Rydberg blockade on a 7×3 array, at detuning Δ = 6

21 atoms sit on a square grid of spacing 1:
  1  2  3
  4  5  6
  7  8  9
 10 11 12
 13 14 15
 16 17 18
 19 20 21
A radius of 1.2 blockades 32 pairs. No such pair may be doubly excited. In units of half the Rabi frequency, H = −Σ σˣᵢ − Δk on the allowed configurations, where k counts excited atoms and Δ = 6. Bound the lowest energy E₀.

Bounds, including those on Hψ/ψ, ⟨k⟩ and the cliques' levels, are rounded outwards (lower ones down, upper ones up) unless marked ≈. Widths come from the printed bounds.

Keeping the blockade only inside the cliques {1,4}, {2,3}, {5,6}, {7,8}, {9,12}, {10,13}, {11,14}, {15}, {16,19}, {17,20}, {18,21} enlarges the space, which can only lower the energy. Each clique is then a superatom whose drive grows as √size, with lowest level −(6 + √(36 + 4×2))/2 > −6.317 and −(6 + √(36 + 4×1))/2 > −6.163, so E₀ ≥ −10×6.317 − 6.163 = −69.333.

Off-diagonal elements are ≤ 0, so E₀ ≥ min Hψ/ψ for any ψ > 0 (Barta). The N(k) configurations with k excitations leave at most F(k) atoms free to be excited. Take ψ = 3.3ᵏ. Then Hψ/ψ (last column) is lowest for an excited set that leaves the most free:
k | N | such a set | its free atoms | F | −k/3.3 − 6k − 3.3F ≥
0 | 1 | {} | {1…21} | 21 | −69.3
1 | 21 | {1} | {3,5…21} | 18 | −65.71
2 | 178 | {1,3} | {5,7…21} | 16 | −65.41
3 | 792 | {1,3,5} | {7,9…21} | 14 | −65.11
4 | 2023 | {1,3,5,7} | {9,11…21} | 12 | −64.82
5 | 3063 | {1,3,5,7,9} | {11,13…21} | 10 | −64.52
6 | 2763 | {1,3,5,7,9,11} | {13,15…21} | 8 | −64.22
7 | 1478 | {1,3,5,7,9,11,13} | {15,17…21} | 6 | −63.93
8 | 472 | {1,3,5,7,9,11,13,15} | {17,19,20,21} | 4 | −63.63
9 | 93 | {1,3,5,7,9,11,13,15,17} | {19,21} | 2 | −63.33
10 | 12 | {1,3,5,7,9,11,13,15,17,19} | {21} | 1 | −66.34
11 | 1 | {1,3,5,7,9,11,13,15,17,19,21} | {} | 0 | −69.34
So this ψ gives E₀ ≥ −69.34. From above, ψ = 7.7ᵏ weights the rows by N×59.29ᵏ, mostly k = 9 (2.1%), k = 10 (16.4%) and k = 11 (81.2%). The unrounded weights give ⟨k⟩ ≥ 10.7867, so E₀ ≤ −(6 + 2/7.7)⟨k⟩ ≤ −67.52.

Now let ψ be any function of k. Barta gives E₀ ≥ −67.81 if every ratio r(k) = ψ(k+1)/ψ(k) has F(k)r(k) ≤ 67.81 − 6k − k/r(k−1). Rounding each down:
  r(0) = 67.81/21 → 3.229
  r(1) = (67.81 − 6 − 1/3.229)/18 → 3.416
  r(2) = (67.81 − 12 − 2/3.416)/16 → 3.451
  r(3) = (67.81 − 18 − 3/3.451)/14 → 3.495
  r(4) = (67.81 − 24 − 4/3.495)/12 → 3.555
  r(5) = (67.81 − 30 − 5/3.555)/10 → 3.64
  r(6) = (67.81 − 36 − 6/3.64)/8 → 3.77
  r(7) = (67.81 − 42 − 7/3.77)/6 → 3.992
  r(8) = (67.81 − 48 − 8/3.992)/4 → 4.451
  r(9) = (67.81 − 54 − 9/4.451)/2 → 5.893
  r(10) = (67.81 − 60 − 10/5.893)/1 → 6.113
and finally 67.81 − 66 − 11/6.113 ≈ 0.011 ≥ 0. This is a tridiagonal eigenproblem with squared off-diagonals (k+1)F(k) = 21, 36, 48, 56, 60, 60, 56, 48, 36, 20, 11. Rayleigh's upper bound replaces F(k) by its mean (k+1)N(k+1)/N(k), giving 21, 2²×178/21 ≈ 33.9, 3²×792/178 ≈ 40.0, 4²×2023/792 ≈ 40.9, 5²×3063/2023 ≈ 37.9, 6²×2763/3063 ≈ 32.5, 7²×1478/2763 ≈ 26.2, 8²×472/1478 ≈ 20.4, 9²×93/472 ≈ 16.0, 10²×12/93 ≈ 12.9, 11²×1/12 ≈ 10.1.

Or each excited atom brings its own factor:
atoms | neighbours | factor | true occupation ≈
1, 3, 19, 21 | 1: {2,4} | 5.08 | 0.97
2, 20 | 2: {1,3,5} | 1.22 | <0.0001
4, 6, 16, 18 | 4: {1,5,7} | 1.22 | <0.0001
7, 9, 13, 15 | 7: {4,8,10} | 5.08 | 0.97
10, 12 | 10: {7,11,13} | 1.22 | <0.0001
5, 17 | 5: {2,4,6,8} | 5.08 | 0.97
8, 14 | 8: {5,7,9,11} | 1.22 | <0.0001
11 | 11: {8,10,12,14} | 5.08 | 0.97
Of the 10,897 configurations, none is worse than the first of these three:
  {2,4,6,8,10,12,14,16,18,20} excited, none free: −60 − 10/1.22 ≥ −68.197
  {1,3,5,7,9,11,13,15,17,19,21} excited, none free: −66 − 11/5.08 ≥ −68.166
  none excited, all free: −11×5.08 − 10×1.22 ≥ −68.080
So E₀ ≥ −68.197, against −69.34 with one factor.

Barta's and Rayleigh's bounds, each optimized separately, with parameters counted after symmetry and widths relative to the 1.785065 that driving provably gains below −66:
  ψ(k), from the two tridiagonal eigenvalues (11 parameters): [−67.8021, −67.5446], 14%
  a factor per excited atom (8 parameters, 0.1 s): [−68.1640, −67.7850], 21%
  × a function of k (18 parameters, 0.1 s): [−67.7881, −67.7850], 0.17%
  × a factor per free atom (26 parameters, 0.4 s): [−67.785125, −67.785065], 0.0034%
  × pair factors at distance 2 in the blockade graph (41 parameters, 0.6 s): [−67.785078, −67.785065], <0.001%
  eigenvector (all 10,897 configurations): [−67.785066, −67.785065]

With 41 parameters, the ψ found by minimizing ⟨H⟩ has min Hψ/ψ ≈ −207.91, while Barta's best ψ has ⟨H⟩ ≈ −67.785063.

Eigenvectors also give E₀ ≥ −65.1085 at Δ = 5.75 and −70.4672 at 6.25. By concavity in Δ, the ground state's ⟨k⟩ lies between 4(67.785065 − 65.1085) = 10.70626 and 4(70.4672 − 67.785065) = 10.72854. So a measurement finds the one maximum independent set with probability ≥ ⟨k⟩ − 10 ≥ 0.70626 (numerically 0.75).